Ground-state bootstrap of coupled anharmonic modes

On the whole of ℝ², with ħ = 1, H = ½(p_x² + p_y²) + V and
  V = −2x² + x⁴ + y⁴ − 0.1x²y² − 0.5xy².
Bound the ground energy E₀ on both sides.

Bounds, including derived ones, are rounded outwards (lower ones down, upper ones up). Widths, growth factors and percentages come from the printed numbers, and keep two significant digits.

The ground state is invariant under y → −y. The partial derivatives of V are
  V_x = 4x³ − 0.2xy² − 0.5y² − 4x
  V_y = −0.2x²y + 4y³ − xy
Stationarity, ⟨[H, O]⟩ = 0, gives
  O = xp_x: ⟨p_x²⟩ = 4⟨x⁴⟩ − 0.2⟨x²y²⟩ − 0.5⟨xy²⟩ − 4⟨x²⟩
  O = yp_y: ⟨p_y²⟩ = −0.2⟨x²y²⟩ + 4⟨y⁴⟩ − ⟨xy²⟩
  O = p_x: 4⟨x³⟩ − 0.2⟨xy²⟩ − 0.5⟨y²⟩ − 4⟨x⟩ = 0
So E₀ = ⟨ε⟩, with ε = 3x⁴ − 0.3x²y² + 3y⁴ − 1.25xy² − 4x².

Every state has ⟨O†O⟩ ≥ 0, and the ground state also has ⟨O†[H, O]⟩ ≥ 0, as O cannot lower its energy. For O = ∂_x + W, with a polynomial W, these are ⟨P⟩ ≥ 0 and ⟨N⟩ ≥ 0, where
  P = xV_x + W² − W_x, N = ½V_xx − 2WV_x + 0.5|∇W|², and likewise in the other variables.

From below:
  O = ∂_x + 0.2 + 0.5x + 0.2x² − y²: P₁ = 4.04x⁴ − 0.6x²y² + y⁴ + 0.2x³ − 1.5xy² − 3.67x² − 0.4y² − 0.2x − 0.46
  O = ∂_y + 1.2y: P₂ = −0.2x²y² + 4y⁴ − xy² + 1.44y² − 1.2
  ε − 0.5P₁ − 0.5P₂ = 0.98x⁴ + 0.1x²y² + 0.5y⁴ − 0.1x³ − 2.165x² − 0.52y² + 0.1x + 0.83
This equals −0.5 + vᵀGv, where the positive pivots of G's Gaussian elimination show that it is a sum of squares:
  v = (y², x², x, 1), G = [0.5, 0.05, 0, −0.26; 0.05, 0.98, −0.05, −1.09; 0, −0.05, 0.015, 0.05; −0.26, −1.09, 0.05, 1.33], pivots ≈ 0.50, 0.98, 0.012, 0.032
Hence E₀ ≥ −0.5.

From above:
  O = ∂_x + 2.31x: N₃ = −18.48x⁴ + 0.924x²y² + 2.31xy² + 24.48x² − 0.1y² + 0.66805
  O = ∂_y + 2.56y: N₄ = 1.024x²y² − 20.48y⁴ + 5.12xy² − 0.1x² + 6y² − 0.5x + 3.2768
  −ε − 0.163N₃ − 0.201N₄ + 0.002V_x = 0.01224x⁴ − 0.056436x²y² + 1.11648y⁴ + 0.008x³ − 0.15605xy² + 0.02986x² − 1.1907y² + 0.0925x − 0.76752895
This equals −1.12 + vᵀGv:
  v = (y², x², x, 1), G = [1.11648, −0.028218, −0.078025, −0.59535; −0.028218, 0.01224, 0.004, 0.01; −0.078025, 0.004, 0.00986, 0.04625; −0.59535, 0.01, 0.04625, 0.35247105], pivots ≈ 1.1, 0.012, 0.0041, 0.025
Hence E₀ ≤ 1.12.

Give weight 1 to x and y and weight 2 to each momentum. Both conditions, for all O up to a total weight, and stationarity, for products of two such O, form a semidefinite program in the moments. Its least and greatest ⟨H⟩ bound E₀, and its duals are checked exactly. The width between the bounds is relative to the zero-point energy, E₀ − min V ≈ 1.59.

constraints | free moments | lower | upper | width | seconds
⟨V⟩ with position moments only | 8 | −1.0928 | none | — | 0.01
weight 2, without ⟨O†[H, O]⟩ ≥ 0 | 7 | −0.46 | none | — | 0.03
weight 2 (8 operators) | 10 | −0.46 | 1.09 | 0.97 | 0.03
weight 3 (16 operators) | 20 | 0.455 | 0.79 | 0.21 | 0.06
weight 4 (30 operators) | 30 | 0.49930 | 0.578 | 0.049 | 0.2
weight 5 (50 operators) | 48 | 0.4998204 | 0.5015 | 0.0011 | 0.6
weight 6 (80 operators) | 65 | 0.49982706 | 0.499845 | 1.1×10⁻⁵ | 2
weight 7 (120 operators) | 93 | 0.49982722 | 0.49982735 | 8.2×10⁻⁸ | 10

Trial states give E₀ ≤ 0.5048 (Hartree product) and E₀ ≤ 0.49982723 (44 oscillator states a variable). The bootstrap's upper bound passes the first at weight 5.

With constraints left out at weight 5, each bound's distance from the opposite end of the best interval, [0.49982722, 0.49982723], grows by the factor in brackets:

restriction | lower | upper
momenta appear in no product | 0.452 (×7000) | 0.90 (×240)
no product of two momenta | 0.49913 (×100) | 0.592 (×55)
⟨O†O⟩ only to weight 4 | 0.499752 (×11) | 0.516 (×9.7)
no O of weight 5 acts on x | 0.49933 (×73) | 0.577 (×46)
no O of weight 5 acts on y | 0.499755 (×11) | 0.5037 (×2.3)

The same constraints bound other means. The further columns are uncertified.

mean of | certified at weight 5 | a loose optimum at weight 2, without ⟨O†[H, O]⟩ ≥ 0 | Hartree product state
x | [0.2156, 0.2180] | 0.024 | 0.22
x² | [0.60786, 0.60842] | 1.07 | 0.61
y² | [0.30230, 0.30241] | 0.42 | 0.30
x²y² | [0.19036, 0.19062] | 0.45 | 0.18
x⁴ | [0.7862, 0.7876] | 1.16 | 0.78
p_x² | [0.6335, 0.6366] | 0.23 | 0.63

The covariance of x² and y² is in [0.00636, 0.00687], so they are correlated. O = y + 0.19xy − 0.01x²y − 0.09y³ has zero mean, ⟨O[H, O]⟩ ≤ 0.4746 and ⟨O²⟩ ≥ 0.2927, so E₁ − E₀ ≤ 1.622 (diagonalization gives 0.799). A Gaussian with variances 0.43 and 0.28, centred at (0.12, 0), gives E₀ ≤ 0.647, above the best upper bound by 9.3% of the zero-point energy.